Exactly solvable pieces for the spin-1 Heisenberg model on the bilayer Cairo pentagonal lattice, J = (1, 1/2, 1, −2/3)

Spins 1 sit on the infinite bilayer Cairo pentagonal lattice. Its 2D cell has twelve sites (A1 to A4, B1 to B8), and B7(0,−1) is B7 shifted by (0,−1) cells. Each cell's 26 bonds form four symmetry classes:
class 1, J₁ = 1: A1–B1, A1–B2, A1–B3, A1–B7(0,−1), A2–B4, A2–B5(0,1), A2–B6, A2–B8(1,0), A3–B1(1,0), A3–B2, A3–B3(1,1), A3–B7, A4–B4, A4–B5(−1,0), A4–B6(0,−1), A4–B8 (in a layer, making separate nets)
class 2, J₂ = 1/2: B1–B7, B2–B3(1,0), B4–B5, B6–B8 (in a layer, making dimers)
class 3, J₃ = 1: A1–A4, A2–A3 (rungs, making dimers)
class 4, J₄ = −2/3: B1–B8, B2–B4, B3–B5(−1,0), B6–B7 (rungs, making dimers)
H = Σ J Sᵢ·Sⱼ counts each bond once, with ħ = 1. Bound the ground-state energy per site, e.

Decimal bounds are rounded outwards (lower ones down, upper ones up). Gaps and percentages come from the printed numbers.

Let cₖ be the mean of ⟨S·S⟩ over class k. The classes have 4/3, 1/3, 1/6 and 1/3 bonds per site, so e = (4/3)c₁ + (1/6)c₂ + (1/6)c₃ − (2/9)c₄. An operator inequality on a small piece, averaged over its symmetry copies, constrains c₁, c₂, c₃ and c₄ in any state. Minimizing e under such constraints gives a lower bound. A piece's sites are numbered as listed, and a sum of spins shares its letter with its quantum number.

Single bonds allow −2 ≤ c₁, c₂, c₃, c₄ ≤ 1, so e ≥ −32/9, with the optimum c = (−2, −2, −2, 1).

Stars.
(a) On the three-arm star {B1, A1, B7, A3(−1,0)}, K = S₂+S₃+S₄ and T = S₁+K give S₁·K = (1/2)T(T+1) − (1/2)K(K+1) − 1, with minimum −4 at (K, T) = (3, 2) (next −3 at (2, 1), then −2 at (1, 0)). Its bonds 1–2, 1–4 (class 1) and 1–3 (class 2) give 2c₁ + c₂ ≥ −4, which the last optimum's −6 violates.
(b) On the four-arm star {A1, B1, B2, B3, B7(0,−1)}, K = S₂+S₃+S₄+S₅ and T = S₁+K give S₁·K = (1/2)T(T+1) − (1/2)K(K+1) − 1, with minimum −5 at (K, T) = (4, 3) (next −4 at (3, 2), then −3 at (2, 1)). Its four bonds of class 1 give 4c₁ ≥ −5, which the last optimum's −8 violates.
(c) On the five-arm star {A1, A4, B1, B2, B3, B7(0,−1)}, K = S₂+…+S₆ and T = S₁+K give S₁·K = (1/2)T(T+1) − (1/2)K(K+1) − 1, with minimum −6 at (K, T) = (5, 4) (next −5 at (4, 3), then −4 at (3, 2)). Its bonds 1–3, 1–4, 1–5, 1–6 (class 1) and 1–2 (class 3) give 4c₁ + c₃ ≥ −6, which the last optimum's −10 violates.
By c₄ ≤ 1, (a), (b) and (c), e = (2/9)(−c₄) + (1/6)(2c₁ + c₂) + (1/12)(4c₁) + (1/6)(4c₁ + c₃) ≥ −2/9 − 2/3 − 5/12 − 1 = −83/36, now at c = (−5/4, −3/2, −1, 1).

Complete multipartite pieces gain nothing, as c = (−5/4, −3/2, −1, 1) still satisfies both inequalities kept for these pieces: 2c₁ + c₃ + c₄ ≥ −6, from equal weights on the square {A1, B4, A4, B2} (opposite corners first); and 2c₂ + 2c₄ ≥ −6, from equal weights on the square {B1, B6, B7, B8} (opposite corners first).

Trial states give upper bounds.
Point the spins in a plane, with A1 at 0°, A2 at 270°, A3 at 345°, A4 at 285°, B1 at 165°, B2 at 150°, B3 at 180°, B4 at 105°, B5 at 135°, B6 at 90°, B7 at 135°, B8 at 120°, and turn them by 0° and 330° per cell along the two axes. Then c₁ = (1/4)cos 150° + (1/2)cos 165° + (1/4)cos 180°, c₂ = cos 30°, c₃ = cos 75° and c₄ = cos 45°, so e ≤ −1.2356.
Put B1, B2, B3, B4, B5, B6, B7 and B8 down and A1, A2, A3 and A4 up in every cell. Then 16 of 16, 0 of 4, 0 of 2 and 0 of 4 bonds are antiparallel, so c = (−1, 1, 1, 1) and e ≤ −11/9 < −1.2222.
On each antiparallel bond, with i up and j down, now apply exp(−2iθ SˣᵢSʸⱼ), and write s = sin θ, u = cos θ. These gates commute, and a partner of spin S shortens a site's mean spin by u^(2S). Summing 2S over a site's partners gives m = 8 (A1, A2, A3, A4) and 4 (B1, B2, B3, B4, B5, B6, B7, B8). With g = uᵐ⁻¹, a gated bond's ⟨S·S⟩ is multiplied by gᵢgⱼ + s(gᵢ + gⱼ), and any other's by u^(2S) for each partner that its ends don't share:
  c₁ = −u¹⁰ − su³ − su⁷
  c₂ = u⁸
  c₃ = u¹⁶
  c₄ = u⁸
At s = 0.2, c ≈ (−1.1769, 0.8493, 0.7214, 0.8493) and e ≤ −1.4961.

Each row keeps the pieces above it, except in the last column. Gaps run from the exact fractions above to the −1.4961 of the gated state, relative to its magnitude.
pieces added | inequalities kept for these pieces (the strongest for each left side) | e ≥ | gap | e ≥ from these and single bonds
single bonds | 8 | −3.5556 | 138% | −3.5556
stars | 12 | −2.3056 | 54% | −2.3056
complete multipartite pieces | 2 | −2.3056 | 54% | −3.5556
Of the inequalities kept in all rows together, nine aren't printed above, as no bound in the table needs them.

So −2.3056 ≤ e ≤ −1.4961. The gated state leaves slack 0.1507 in c₄ ≤ 1, 2.4955 in (a), 0.2924 in (b) and 2.0138 in (c). Multiplied by 2/9, 1/6, 1/12 and 1/6, that is 4.1%, 51.4%, 3.0% and 41.5% of the gap of 0.8095. With e ≤ −1.4961, single bonds and the lettered inequalities force −1.250 ≤ c₁ ≤ −0.455.